Three proposed lower bounds for Eu¹⁰⁺

In atomic units and in the continuum, 53 electrons around a fixed charge 63 have H = Σ (pᵢ²/2 − 63/rᵢ) + Σ 1/rᵢⱼ, with 1378 pairs. E is the lowest energy.
Test these claims.
(a) The repulsion is at least the Hartree energy, and so at least its tangent at a cloud with potential 53(1/r − 8/(e^(8r) − 1)), whose self-energy is below 53²·8/7. The screened levels sum to at least −7783.0, so E ≥ −7783.0 − 53²·8/7.
(b) The shells hold 2, 8, 18, 25. Drop the repulsion within each shell, and let the lower shells screen the nucleus: E ≥ −2·63²/2 − 8·61²/8 − 18·53²/18 − 25·35²/32.
(c) Bazley's projection gives a pair a repulsion of at least 144/5, from ⟨r₁₂⟩ = 5/144. With 1378 pairs added to the bare shells, E ≥ −(3969/2)·(2 + 8/4 + 18/9 + 25/16) + 1378·144/5.

Final and intermediate bounds are rounded outwards (lower ones down, upper ones up) unless marked otherwise, with their coefficients rounded in the safe direction. The gap comes from the printed bounds.

1. A trial state. For this bound, take the filling 1s² 2p⁶ 2s² 3d¹⁰ 3s² 3p⁶ 4f¹⁴ 4s² 4p⁶ 4d³, which needn't be the atom's own. Average over determinants and drop exchange. By Newton's theorem each pair repels by at most ⟨1/r⟩ of its later member, so each subshell sees a point charge Z* and can be hydrogenic. Within a nodeless one there is a further factor 1 − C(4n, 2n)/16ⁿ, at most 5/8 for 1s, 0.73 for 2p, 0.78 for 3d and 0.81 for 4f. Some combination of hydrogenic 3d and 4d is orthogonal to the 3d already chosen, and serves as 4d with energy at most −Z*²/32; likewise for 2s, 3s, 3p, 4s and 4p.
1s²: Z* = 63 − 5/16 = 62.6875, energy −2·62.6875²/2 ≤ −3929
2p⁶: Z* = 63 − 2 − 2.5·0.73 = 59.175, energy −6·59.175²/8 ≤ −2626
2s²: Z* = 63 − 8 − 0.5 = 54.5, energy −2·54.5²/8 ≤ −742
3d¹⁰: Z* = 63 − 10 − 4.5·0.78 = 49.49, energy −10·49.49²/18 ≤ −1360
3s²: Z* = 63 − 20 − 0.5 = 42.5, energy −2·42.5²/18 ≤ −200
3p⁶: Z* = 63 − 22 − 2.5 = 38.5, energy −6·38.5²/18 ≤ −494
4f¹⁴: Z* = 63 − 28 − 6.5·0.81 = 29.735, energy −14·29.735²/32 ≤ −386
4s²: Z* = 63 − 42 − 0.5 = 20.5, energy −2·20.5²/32 ≤ −26
4p⁶: Z* = 63 − 44 − 2.5 = 16.5, energy −6·16.5²/32 ≤ −51
4d³: Z* = 63 − 50 − 1 = 12, energy −3·12²/32 ≤ −13
The sum gives E ≤ −9827.

2. A bound that holds. The bare shells give −(3969/2)·(2 + 8/4 + 18/9 + 25/16) ≥ −15008. Let v = δ/(e^(δr) − 1). Lowering the centrifugal 1/r² to v² + δv makes −63v solvable (Eckart), with levels −(63/n − nδ/2)²/2 for all ℓ < n. Once n²δ ≥ 126 a level counts as 0, which is higher. Their filled sum is at least
S = −(63 − δ/2)² − 4(63/2 − δ)² − 9(21 − 3δ/2)² − (25/2)(63/4 − 2δ)² = −480249/32 + 3339δ/2 − 149δ²/2.
A cloud with potential Q(1/r − v) turns p²/2 − 63/r into Q/63 of the screened operator plus 1 − Q/63 of the bare one, and each is filled separately. The kernel (1 − e^(−μr))/r < 1/r is positive definite, and completing its square about a potential u(r)/r with u(0) = 0 gives Σ 1/rᵢⱼ ≥ Σ u(rᵢ)/rᵢ − ½∫(u′² + u″²/μ²)dr − 53μ/2. For u = Q(1 − rv) the integral term is Q²(δ + δ³/(5μ²))(15 − π²)/36, and (15 − π²)/36 < 1/7. The rows show the best Q from a scan of integers, and one other.
Q = 53, μ = 1.8δ: E ≥ (53/63)S − (10/63)·15008 − (2809/7 + 2809/(35·1.8²) + 53·1.8/2)δ ≥ −15008 + 930.7δ − 62.68δ², at least −11554 for δ = 7.4.
Q = 60, μ = 2δ: E ≥ (20/21)S − (1/21)·15008 − (3600/7 + 3600/(35·2²) + 53·2/2)δ ≥ −15008 + 997δ − 70.96δ², at least −11507 for δ = 7.

3. The claims.
(a) comes to about −10993, which the bounds here don't decide. The argument fails. The Hartree energy counts 53²/2 pairs where there are 1378, and knows nothing of exchange or correlation. Step 2 pays for that through μ.
(b) comes to about −11456, which the bounds here don't decide. The argument fails. A point charge at the nucleus can repel more than the electron that it stands for: 1/r₁₂ ≥ 1/r₂ fails whenever electron 1 is on the far side.
(c) comes to 24678 (rounded down), and is false: the trial state lies at least 34505 below it. The projection only counts pairs with both electrons in 1s, and at most one of the 1378 is there.

Result: −11507 ≤ E ≤ −9827. The gap is 17.1% of the trial state's total binding, 9827.